The ¹G terms of f⁴ with a reversed quadrupole force: a test of Hund's first rule by pair counting

Four electrons occupy the 14 states of one l = 3 shell, without spin–orbit coupling. They interact with the Slater–Condon parameters F₂ = −5, F₄ = 9 and F₆ = 1 (F₂ = F²/225, F₄ = F⁴/1089, F₆ = F⁶/7361.64, and F⁰ is dropped). Bound E, the lowest of the four ¹G terms, and compare it with the term that Hund's rules pick.

After allowing for any numerical error, bounds are rounded outwards (lower ones down, upper ones up). Gaps and percentages come from the printed numbers.

H = Σ V_λ n_λ, where n_λ counts the pairs of orbital angular momentum λ, and the V_λ for λ = 0, 1, … are
¹S: 60 F₂ + 198 F₄ + 1716 F₆ = 3198
³P: 45 F₂ + 33 F₄ − 1287 F₆ = −1215
¹D: 19 F₂ − 99 F₄ + 715 F₆ = −271
³F: −10 F₂ − 33 F₄ − 286 F₆ = −533
¹G: −30 F₂ + 97 F₄ + 78 F₆ = 1101
³H: −25 F₂ − 51 F₄ − 13 F₆ = −347
¹I: 25 F₂ + 9 F₄ + F₆ = −43
Hund's term ⁵I occurs once and contains the determinant with m = 3, 2, 1, 0 up. That has n₁ = 3/7, n₃ = 5/3 and n₅ = 82/21, so E(⁵I) = −2764.

Minimizing ⟨H⟩ over mean n_λ ≥ 0, under conditions that every state obeys, bounds E from below. Of the 6 pairs, spin 0 makes Y = n₁ + n₃ + n₅ = S(S + 1)/2 + 3·4·2/8 = 3 triplets. L = 4 fixes X = 2 n₁ + 6 n₂ + 12 n₃ + 20 n₄ + 30 n₅ + 42 n₆ at 20 + 4·2·12 = 116. So E ≥ −3876, at n₁ = 3, n₂ = 4/9 and n₆ = 23/9. The squares of the charge and spin multipoles of rank k ≤ 6 can't be negative: G_k = 4 + 2 Σ R_k n_λ ≥ 0 and G′_k = 12 + 2 (Σ_(λ odd) − 3 Σ_(λ even)) R_k n_λ ≥ 0, with the 6j symbol R_k = 7(−1)^λ{3 3 λ; 3 3 k}. With v particles unpaired (the seniority), the quasi-spin Casimir gives n₀ = (4 − v)(12 − v)/28. The levels divide into 1 with v = 2 and 3 with v = 4, so n₀ ≤ 5/7.

Each step imposes the violated condition that raises the bound most.
1. G′₁ = 12 + (36 n₀ − 11 n₁ + 27 n₂ − 6 n₃ + 6 n₄ + 3 n₅ − 27 n₆)/6 is −3 there. Imposing G′₁ ≥ 0 gives E ≥ −3654, at n₁ = 75/28, n₂ = 25/36, n₅ = 9/28 and n₆ = 83/36. In its place, G₆ (which was −0.13) would give −3835.
Now all 12 hold. The linear program's multipliers give a certificate, in which no term after the first is negative in this sector. Using Σ n_λ = 6,
H = −10960/3 + 3507 n₀ + 372 n₃ + (3850/3) n₄ + 74 G′₁ − 376 (Y − 3) + (149/6) (X − 116) ≥ −10960/3.

The best ¹G vector in 28 determinants, with n_λ ≈ 0.02, 1.15, 1.05, 1.53, 0.07, 0.32, 1.86, gives E ≤ −2553. Its excess of 1101 over −3654 comes from the certificate's terms (multiplier times value in the unrounded state), led by 372·1.53 for n₃ (52%), 74·5.09 for G′₁ (34%), (3850/3)·0.0705 for n₄ (8%) and 3507·0.0182 for n₀ (6%). The linear program (1 ms) leaves a gap of 25% of 4413, the spread of the pair energies. For O cubic in the fermion operators, O†O + OO† ≥ 0 has no three-body part. These T1 and T2 conditions (90 ms) raise the bound to −3378 (gap 19%).
So −614 ≤ E − E(⁵I) ≤ 211, with the lower bound from the run with T1 and T2, whose own certificate isn't printed. That leaves their order unproved.

Lower and upper bounds on the lowest term of each of these types, measured from ⁵I:
term | how many | linear program | + T1, T2 | at most
¹S | 2 | −1238 | −1021 | −572
¹D | 4 | −1200 | −916 | −32
¹F | 1 | −1088 | −787 | 1914
¹G | 4 | −890 | −614 | 211
¹H | 2 | −641 | −397 | 449
¹I | 3 | −343 | −127 | 1267
¹K | 1 | 4 | 242 | 2640
¹L | 2 | 402 | 744 | 1699
¹N | 1 | 1345 | 2113 | 2115